Critical couplings of the well e^(−r) + r e^(−3r), from Birman–Schwinger traces

In the continuum in three dimensions, H = −∇² − g v(r) (ħ = 1, mass ½), with v(r) = e^(−r) + r e^(−3r). Bound states with ℓ = 0 appear at couplings g₁ < g₂ < …. Bound the first two from the sums Tₙ = Σⱼ gⱼ⁻ⁿ, then repeat for v multiplied by e^(−r) and for v multiplied by r.

Bounds are rounded outwards (lower ones down, upper ones up). Percentages come from the printed numbers.

At zero energy the reduced radial function obeys f″ = −g v f. Starting from f(∞) = 1, it is regular when the Jost function D(g) = f(0) vanishes. In f = Σ(−g)ⁿfₙ, with f₀ = 1, each fₙ₊₁ is v fₙ integrated twice from infinity. With D = Σ(−g)ⁿdₙ:

v f₀ = e^(−r) + r e^(−3r)
f₁ = e^(−r) + (2/27 + r/9)e^(−3r)
d₁ = 1 + 2/27 = 29/27 ≈ 1.074074
v f₁ = e^(−2r) + (2/27 + 10r/9)e^(−4r) + (2r/27 + r²/9)e^(−6r)
f₂ = e^(−2r)/4 + (17/432 + 5r/72)e^(−4r) + (7/5832 + r/243 + r²/324)e^(−6r)
d₂ = 1/4 + 17/432 + 7/5832 = 3389/11664 ≈ 0.2905521
v f₂ = e^(−3r)/4 + (17/432 + 23r/72)e^(−5r) + (7/5832 + 169r/3888 + 47r²/648)e^(−7r) + (7r/5832 + r²/243 + r³/324)e^(−9r)
f₃ = e^(−3r)/36 + (361/54000 + 23r/1800)e^(−5r) + (3215/7001316 + 2311r/1333584 + 47r²/31752)e^(−7r) + (53/6377292 + 65r/1417176 + r²/13122 + r³/26244)e^(−9r)
d₃ = 1/36 + 361/54000 + 3215/7001316 + 53/6377292 ≈ 0.03493047
d₄ ≈ 0.002360844, d₅ ≈ 0.0001020717

Decimals are shown rounded, and later steps use unrounded values. D is the determinant Π(1 − g/gⱼ) of a positive kernel, so T₁ = d₁, T₂ = d₁T₁ − 2d₂, and so on by Newton's identities:

T₂ = 841/729 − 3389/5832 = 371/648 ≈ 0.5725309
T₃ = 10759/17496 − 98281/314928 + 267425572789/2551979682000 ≈ 0.4076575
T₄ ≈ 0.43785432 − 0.16635006 + 0.03751792 − 0.00944338 ≈ 0.2995788
T₅ ≈ 0.2212975

Positivity means Tₙ^(−1/n) < g₁ < Tₙ₋₁/Tₙ. By Bonferroni's inequalities, the first zero of D cut off at order n is a lower bound for odd n and an upper one for even n. A validated node count gives 1.3521611 < g₁ < 1.3521612, and brackets give each printed bound's relative error, from the middle of that interval.

n | Tₙ^(−1/n) | Tₙ₋₁/Tₙ | zero at order n
1 | 0.93 (31%) | none | 0.93 (31%)
2 | 1.321 (2.3%) | 1.88 (39%) | none
3 | 1.3486 (0.26%) | 1.405 (3.9%) | 1.336 (1.2%)
4 | 1.35167 (0.036%) | 1.3608 (0.64%) | 1.35314 (0.072%)
5 | 1.352087 (0.0055%) | 1.3538 (0.12%) | 1.352121 (0.0030%)

Four traces also define a 2×2 Ritz problem, (T₁ − gT₂)(T₃ − gT₄) = (T₂ − gT₃)², or g² − 16.56950g + 20.63613 = 0. Its roots G₁ ≈ 1.35648 and G₂ ≈ 15.213 give g₁ ≤ 1.3565, 2.0 times closer than T₃/T₄, and g₂ ≤ 15.22. Taking G₂⁻⁴ ≈ 0.0000187 out of T₄ raises that trace's bound from 1.351674 to g₁ ≥ 1.351695, which removes 4.3% of its error. Taking G₁⁻² ≈ 0.54347 out of T₂ gives g₂ ≥ 5.86, which is 16% below the node count's g₂ ≈ 6.9920.

For v multiplied by e^(−r):
v f₀ = e^(−2r) + r e^(−4r)
f₁ = e^(−2r)/4 + (1/32 + r/16)e^(−4r)
d₁ = 1/4 + 1/32 = 9/32 = 0.28125
v f₁ = e^(−4r)/4 + (1/32 + 5r/16)e^(−6r) + (r/32 + r²/16)e^(−8r)
f₂ = e^(−4r)/64 + (13/3456 + 5r/576)e^(−6r) + (7/32768 + r/1024 + r²/1024)e^(−8r)
d₂ = 1/64 + 13/3456 + 7/32768 = 17341/884736 ≈ 0.01960020
d₃ ≈ 0.0006057767, d₄ ≈ 0.00001052250
T₂ = 81/1024 − 17341/442368 = 17651/442368 ≈ 0.03990117
T₃ = 17651/1572864 − 17341/3145728 + 32157149/17694720000 ≈ 0.007526978
T₄ ≈ 0.002116963 − 0.0007820708 + 0.0001703747 − 0.00004209001 ≈ 0.001463177
Then g² − 64.37743g + 303.9048 = 0, so 5.1130 ≤ g₁ ≤ 5.130 and, from T₂, 22.9 ≤ g₂ ≤ 59.3.

For v multiplied by r:
v f₀ = r e^(−r) + r²e^(−3r)
f₁ = (2 + r)e^(−r) + (2/27 + 4r/27 + r²/9)e^(−3r)
d₁ = 2 + 2/27 = 56/27 ≈ 2.074074
v f₁ = (2r + r²)e^(−2r) + (2r/27 + 58r²/27 + 10r³/9)e^(−4r) + (2r²/27 + 4r³/27 + r⁴/9)e^(−6r)
f₂ = (7/8 + r + r²/4)e^(−2r) + (17/216 + 125r/576 + 103r²/432 + 5r³/72)e^(−4r) + (19/17496 + 7r/1458 + r²/108 + 2r³/243 + r⁴/324)e^(−6r)
d₂ = 7/8 + 17/216 + 19/17496 = 16705/17496 ≈ 0.9547897
d₃ ≈ 0.1881470, d₄ ≈ 0.02047515
T₂ = 3136/729 − 16705/8748 = 20927/8748 ≈ 2.392204
T₃ ≈ 4.961608 − 1.980304 + 0.5644411 ≈ 3.545745
T₄ ≈ 7.3541373 − 2.2840516 + 0.3902309 − 0.0819006 ≈ 5.378416
Then g² − 9.093315g + 5.550030 = 0, so 0.65665 ≤ g₁ ≤ 0.6580 and, from T₂, 3.48 ≤ g₂ ≤ 8.44.

In these two cases node counts give g₁ ≈ 5.1146 and 0.65677, and g₂ ≈ 27.359 and 4.0747, so g₂/g₁ goes from 5.17 to 5.35 and 6.20. Bargmann's 1/T₁ now falls short of g₁ by 30% and 27%, and T₂^(−1/2) by 2.1% and 1.6%.